A ground-state mean from energy bounds: a compass model in a field on a tetrahedron

Each site has a spin ½ with Pauli matrices X, Y, Z, and a string is a product of these. Enclose ⟨O⟩ in any ground state, for
  (a) H = −X₁X₂ − Z₁Z₃ − Y₁Y₄ − Y₂Y₃ − Z₂Z₄ − X₃X₄ − Z₁ − Z₂ − Z₃ − Z₄
    O = Y₁Y₄ + Y₂Y₃
  (b) H = −X₁X₂ − Y₁Y₃ − Z₁Z₄ − Z₂Z₃ − 2Y₂Y₄ − 2X₃X₄ − 2Z₁ − Z₂ − Z₃ − Z₄
    O = X₁X₂ + X₃X₄

Bounds are rounded outwards (lower ones down, upper ones up). Percentages come from the rounded numbers as printed.

(a) For an upper bound, start from the state with Z₁ = Z₂ = Z₃ = Z₄ = 1. With c = cos θ and s = sin θ, U = exp(iθG/2) has U†PU = cP + i·sPG if P anticommutes with G. Apply U in turn for
  G = X₃Y₄, c₁ = 24/25, s₁ = −7/25
  G = X₁Y₂, c₂ = 24/25, s₂ = −7/25
  G = Y₁X₄, c₃ = 40/41, s₃ = 9/41
  G = Y₂X₃, c₄ = 40/41, s₄ = 9/41
Only products of the fixed strings have nonzero means in the starting state, so ⟨X₁X₂⟩ = −s₂c₃c₄ − s₁s₃s₄ = 7/25, ⟨Z₁Z₃⟩ = ⟨Z₂Z₄⟩ = c₁c₂c₃c₄ = 36864/42025, ⟨Y₁Y₄⟩ = c₁s₃ = 216/1025, ⟨Y₂Y₃⟩ = c₁s₄ = 216/1025, ⟨X₃X₄⟩ = −s₁ = 7/25, ⟨Z₁⟩ = c₂c₃ = 192/205, ⟨Z₂⟩ = c₂c₄ = 192/205, ⟨Z₃⟩ = c₁c₄ = 192/205, ⟨Z₄⟩ = c₁c₃ = 192/205. This gives ⟨H⟩ = −7/25 − 36864/42025 − 216/1025 − 216/1025 − 36864/42025 − 7/25 − 192/205 − 192/205 − 192/205 − 192/205 ≤ −6.4821.

If K = H + λO has ⟨K⟩ ≥ L in every state, then in a ground state λ⟨O⟩ is at least L minus the trial energy.

For λ = 1/2, K = −X₁X₂ − Z₁Z₃ − (1/2)Y₁Y₄ − (1/2)Y₂Y₃ − Z₂Z₄ − X₃X₄ − Z₁ − Z₂ − Z₃ − Z₄. On any set of mutually anticommuting strings P, Σ⟨P⟩² ≤ 1, because the operator Σ⟨P⟩P has the mean Σ⟨P⟩² and squares to that same number. These inequalities can be added with weights. The weighted sets
  1 × {X₁X₂, Y₂Y₃, Z₂}
  1 × {Z₁Z₃, Y₂Y₃, X₃X₄}
  1 × {Y₂Y₃, X₃X₄, Z₃}
  1 × {X₁X₂, Y₁Y₄, Z₁}
  1 × {X₁X₂, Y₁Y₄, Z₂Z₄}
  1 × {Y₁Y₄, X₃X₄, Z₄}
add up to 3⟨X₁X₂⟩² + ⟨Z₁Z₃⟩² + 3⟨Y₁Y₄⟩² + 3⟨Y₂Y₃⟩² + ⟨Z₂Z₄⟩² + 3⟨X₃X₄⟩² + ⟨Z₁⟩² + ⟨Z₂⟩² + ⟨Z₃⟩² + ⟨Z₄⟩² ≤ 6. By Cauchy–Schwarz, with each squared coupling divided by its coefficient in that sum,
  ⟨K⟩² ≤ 6·(1/3 + 1 + (1/4)/3 + (1/4)/3 + 1 + 1/3 + 1 + 1 + 1 + 1) = 41,
so ⟨O⟩ ≥ (−√41 + 6.4821)/(1/2) ≥ 0.157.

For λ = −1, K = −X₁X₂ − Z₁Z₃ − 2Y₁Y₄ − 2Y₂Y₃ − Z₂Z₄ − X₃X₄ − Z₁ − Z₂ − Z₃ − Z₄. The weighted sets
  1 × {X₁X₂, Y₂Y₃, Z₂}
  1 × {Z₁Z₃, Y₂Y₃, X₃X₄}
  1 × {Y₂Y₃, X₃X₄, Z₃}
  1 × {X₁X₂, Y₁Y₄, Z₁}
  1 × {X₁X₂, Y₁Y₄, Z₂Z₄}
  1 × {Y₁Y₄, X₃X₄, Z₄}
add up to 3⟨X₁X₂⟩² + ⟨Z₁Z₃⟩² + 3⟨Y₁Y₄⟩² + 3⟨Y₂Y₃⟩² + ⟨Z₂Z₄⟩² + 3⟨X₃X₄⟩² + ⟨Z₁⟩² + ⟨Z₂⟩² + ⟨Z₃⟩² + ⟨Z₄⟩² ≤ 6. By Cauchy–Schwarz,
  ⟨K⟩² ≤ 6·(1/3 + 1 + 4/3 + 4/3 + 1 + 1/3 + 1 + 1 + 1 + 1) = 56,
so ⟨O⟩ ≤ (√56 − 6.4821) ≤ 1.002.

Hence 0.157 ≤ ⟨O⟩ ≤ 1.002, which is 21% of [−2, 2]. Numerically (uncertified) ⟨O⟩ ≈ 0.495.

(b) For an upper bound, start from the state with Z₁ = Z₂ = Z₃ = Z₄ = 1. Apply U in turn for
  G = X₃Y₄, c₁ = 15/17, s₁ = −8/17
  G = X₂Y₄, c₂ = 12/13, s₂ = 5/13
  G = X₁Y₂, c₃ = 40/41, s₃ = −9/41
Then ⟨X₁X₂⟩ = −c₂s₃ = 108/533, ⟨Y₁Y₃⟩ = s₁s₂s₃ = 360/9061, ⟨Z₁Z₄⟩ = ⟨Z₂Z₃⟩ = c₁c₂c₃ = 7200/9061, ⟨Y₂Y₄⟩ = s₂ = 5/13, ⟨X₃X₄⟩ = −s₁c₂ = 96/221, ⟨Z₁⟩ = c₃ = 40/41, ⟨Z₂⟩ = c₂c₃ = 480/533, ⟨Z₃⟩ = c₁ = 15/17, ⟨Z₄⟩ = c₁c₂ = 180/221. This gives ⟨H⟩ = −108/533 − 360/9061 − 7200/9061 − 7200/9061 − 2·(5/13) − 2·(96/221) − 2·(40/41) − 480/533 − 15/17 − 180/221 ≤ −8.0182.

For λ = 1, K = −Y₁Y₃ − Z₁Z₄ − Z₂Z₃ − 2Y₂Y₄ − X₃X₄ − 2Z₁ − Z₂ − Z₃ − Z₄. The weighted sets
  2 × {Y₁Y₃, Z₁}
  1 × {Y₁Y₃, X₃X₄, Z₃}
  1 × {Z₂Z₃, Y₂Y₄, X₃X₄}
  1 × {Z₁Z₄, Y₂Y₄, X₃X₄}
  1 × {Y₂Y₄, Z₂}
  1 × {Y₂Y₄, X₃X₄, Z₄}
add up to 3⟨Y₁Y₃⟩² + ⟨Z₁Z₄⟩² + ⟨Z₂Z₃⟩² + 4⟨Y₂Y₄⟩² + 4⟨X₃X₄⟩² + 2⟨Z₁⟩² + ⟨Z₂⟩² + ⟨Z₃⟩² + ⟨Z₄⟩² ≤ 7. By Cauchy–Schwarz,
  ⟨K⟩² ≤ 7·(1/3 + 1 + 1 + 4/4 + 1/4 + 4/2 + 1 + 1 + 1) = 721/12,
so ⟨O⟩ ≥ (−√(721/12) + 8.0182) ≥ 0.266.

For λ = −1, K = −2X₁X₂ − Y₁Y₃ − Z₁Z₄ − Z₂Z₃ − 2Y₂Y₄ − 3X₃X₄ − 2Z₁ − Z₂ − Z₃ − Z₄. The weighted sets
  2 × {X₁X₂, Y₁Y₃, Z₁}
  1 × {Y₁Y₃, X₃X₄, Z₃}
  1 × {X₁X₂, Y₂Y₄, Z₂}
  1 × {Z₂Z₃, Y₂Y₄, X₃X₄}
  1 × {Z₁Z₄, Y₂Y₄, X₃X₄}
  1 × {Y₂Y₄, X₃X₄, Z₄}
add up to 3⟨X₁X₂⟩² + 3⟨Y₁Y₃⟩² + ⟨Z₁Z₄⟩² + ⟨Z₂Z₃⟩² + 4⟨Y₂Y₄⟩² + 4⟨X₃X₄⟩² + 2⟨Z₁⟩² + ⟨Z₂⟩² + ⟨Z₃⟩² + ⟨Z₄⟩² ≤ 7. By Cauchy–Schwarz,
  ⟨K⟩² ≤ 7·(4/3 + 1/3 + 1 + 1 + 4/4 + 9/4 + 4/2 + 1 + 1 + 1) = 1001/12,
so ⟨O⟩ ≤ (√(1001/12) − 8.0182) ≤ 1.116.

Hence 0.266 ≤ ⟨O⟩ ≤ 1.116, which is 21% of [−2, 2]. Numerically ⟨O⟩ ≈ 0.633.